Matching powers in a factorization for a sextic single well

(a) A particle on the line has H = −d²/dx² + V with V = x⁶/4 + 3x⁴ + 2x³ + 31x²/4 + 12x (ħ²/2m = 1). E₀ is its lowest energy. Choose the factorization so as to cancel as much of V as possible. Does it give E₀ exactly?
(b) As in (a), with V = 4x⁶ + 12x⁴ + 8x³ + 13x²/4 + 12x.
(c) As in (a), with V = 9x⁶ + 18x⁴ + 12x³ + x²/4 + 12x.

Bounds are rounded outwards (lower ones down, upper ones up). Gaps and percentages come from the rounded numbers as printed.

(a) For real W(x), integrating ‖ψ′ + Wψ‖² by parts gives H = A†A + U, with A = d/dx + W and U = V + W′ − W². As A†A ≥ 0, E₀ ≥ inf U, and a number lies under U if the difference can be written with no negative term. Take W = ax³ + bx² + kx + s, and cancel the coefficients in U of
  x⁶: 1/4 − a² = 0, take a = 1/2
  x⁵: −2ab = −b = 0, so b = 0
  x⁴: −2ak − b² + 3 = 3 − k = 0, so k = 3
  x³: −2as − 2bk + 2 = 2 − s = 0, so s = 2

With W = x³/2 + 3x + 2,
  W′ = 3x²/2 + 3 and W² = x⁶/4 + 3x⁴ + 2x³ + 9x² + 12x + 4
  U = x²/4 − 1
  U + 1 = x²/4 ≥ 0
so E₀ ≥ −1, though not with equality, as U isn't constant.

It pays to cancel less. For W = 12x³/25 + 76x/25 + 99/50,
  W′ = 36x²/25 + 76/25 and W² = 144x⁶/625 + 1824x⁴/625 + 1188x³/625 + 5776x²/625 + 7524x/625 + 9801/2500
  U = 49x⁶/2500 + 51x⁴/625 + 62x³/625 − 129x²/2500 − 24x/625 − 2201/2500
  U + 114/125 = (x − 1/2)²[(x + 1)²[(49/2500)(x − 1/2)² + 10959/125000] + (729/31250)(x + 29/54)²] + (1/64)(x + 53/125)² + 1983/500000 ≥ 0
so E₀ ≥ −114/125 = −0.912.

Upper bound. The mean energy of any trial state is at least E₀. Take ψ = φ = e^(−15(x + 3/5)²/8), so that ψ′/φ = −15x/4 − 9/4. Averaging over the normalized φ², x is Gaussian with mean −3/5 and variance 2/15, so ⟨x⟩ = −3/5, ⟨x²⟩ = 37/75, ⟨x³⟩ = −57/125, ⟨x⁴⟩ = 883/1875 and ⟨x⁶⟩ = 88511/140625. Then
  kinetic = ⟨225x²/16 + 135x/8 + 81/16⟩ = 111/16 − 81/8 + 81/16 = 15/8
  potential = ⟨x⁶/4 + 3x⁴ + 2x³ + 31x²/4 + 12x⟩ = 88511/562500 + 883/625 − 114/125 + 1147/300 − 36/5 = −382291/140625
and E₀ ≤ 15/8 − 382291/140625 < −0.843.

So −0.912 ≤ E₀ ≤ −0.843, a gap of 1.9% of the zero-point energy (3.66). Numerically (uncertified) E₀ ≈ −0.8797. On the same scale the lower bounds −1.000 and −0.912 miss it by 3.3% and 0.88%, and the upper by 1.0%.

(b) Take W = ax³ + bx² + kx + s, and cancel the coefficients in U of
  x⁶: 4 − a² = 0, take a = 2
  x⁵: −2ab = −4b = 0, so b = 0
  x⁴: −2ak − b² + 12 = 12 − 4k = 0, so k = 3
  x³: −2as − 2bk + 8 = 8 − 4s = 0, so s = 2

With W = 2x³ + 3x + 2,
  W′ = 6x² + 3 and W² = 4x⁶ + 12x⁴ + 8x³ + 9x² + 12x + 4
  U = x²/4 − 1
  U + 1 = x²/4 ≥ 0
so E₀ ≥ −1, though not with equality, as U isn't constant.

Upper bound. Take ψ = φ = e^(−5(x + 1/2)²/2), so that ψ′/φ = −5x − 5/2. Averaging over the normalized φ², x is Gaussian with mean −1/2 and variance 1/10, so ⟨x⟩ = −1/2, ⟨x²⟩ = 7/20, ⟨x³⟩ = −11/40, ⟨x⁴⟩ = 97/400 and ⟨x⁶⟩ = 379/1600. Then
  kinetic = ⟨25x² + 25x + 25/4⟩ = 35/4 − 25/2 + 25/4 = 5/2
  potential = ⟨4x⁶ + 12x⁴ + 8x³ + 13x²/4 + 12x⟩ = 379/400 + 291/100 − 11/5 + 91/80 − 6 = −641/200
and E₀ ≤ 5/2 − 641/200 = −141/200 = −0.705.

So −1.000 ≤ E₀ ≤ −0.705, a gap of 5.6% of the zero-point energy (5.30). Numerically (uncertified) E₀ ≈ −0.9140. On the same scale the lower bound misses it by 1.6%, and the upper by 3.9%.

(c) Take W = ax³ + bx² + kx + s, and cancel the coefficients in U of
  x⁶: 9 − a² = 0, take a = 3
  x⁵: −2ab = −6b = 0, so b = 0
  x⁴: −2ak − b² + 18 = 18 − 6k = 0, so k = 3
  x³: −2as − 2bk + 12 = 12 − 6s = 0, so s = 2

With W = 3x³ + 3x + 2,
  W′ = 9x² + 3 and W² = 9x⁶ + 18x⁴ + 12x³ + 9x² + 12x + 4
  U = x²/4 − 1
  U + 1 = x²/4 ≥ 0
so E₀ ≥ −1, though not with equality, as U isn't constant.

Upper bound. Take ψ = φ = e^(−3(x + 1/2)²), so that ψ′/φ = −6x − 3. Averaging over the normalized φ², x is Gaussian with mean −1/2 and variance 1/12, so ⟨x⟩ = −1/2, ⟨x²⟩ = 1/3, ⟨x³⟩ = −1/4, ⟨x⁴⟩ = 5/24 and ⟨x⁶⟩ = 13/72. Then
  kinetic = ⟨36x² + 36x + 9⟩ = 12 − 18 + 9 = 3
  potential = ⟨9x⁶ + 18x⁴ + 12x³ + x²/4 + 12x⟩ = 13/8 + 15/4 − 3 + 1/12 − 6 = −85/24
and E₀ ≤ 3 − 85/24 = −13/24 < −0.54.

So −1.00 ≤ E₀ ≤ −0.54, a gap of 7.4% of the zero-point energy (6.18). Numerically (uncertified) E₀ ≈ −0.925. On the same scale the lower bound misses it by 1.2%, and the upper by 6.2%.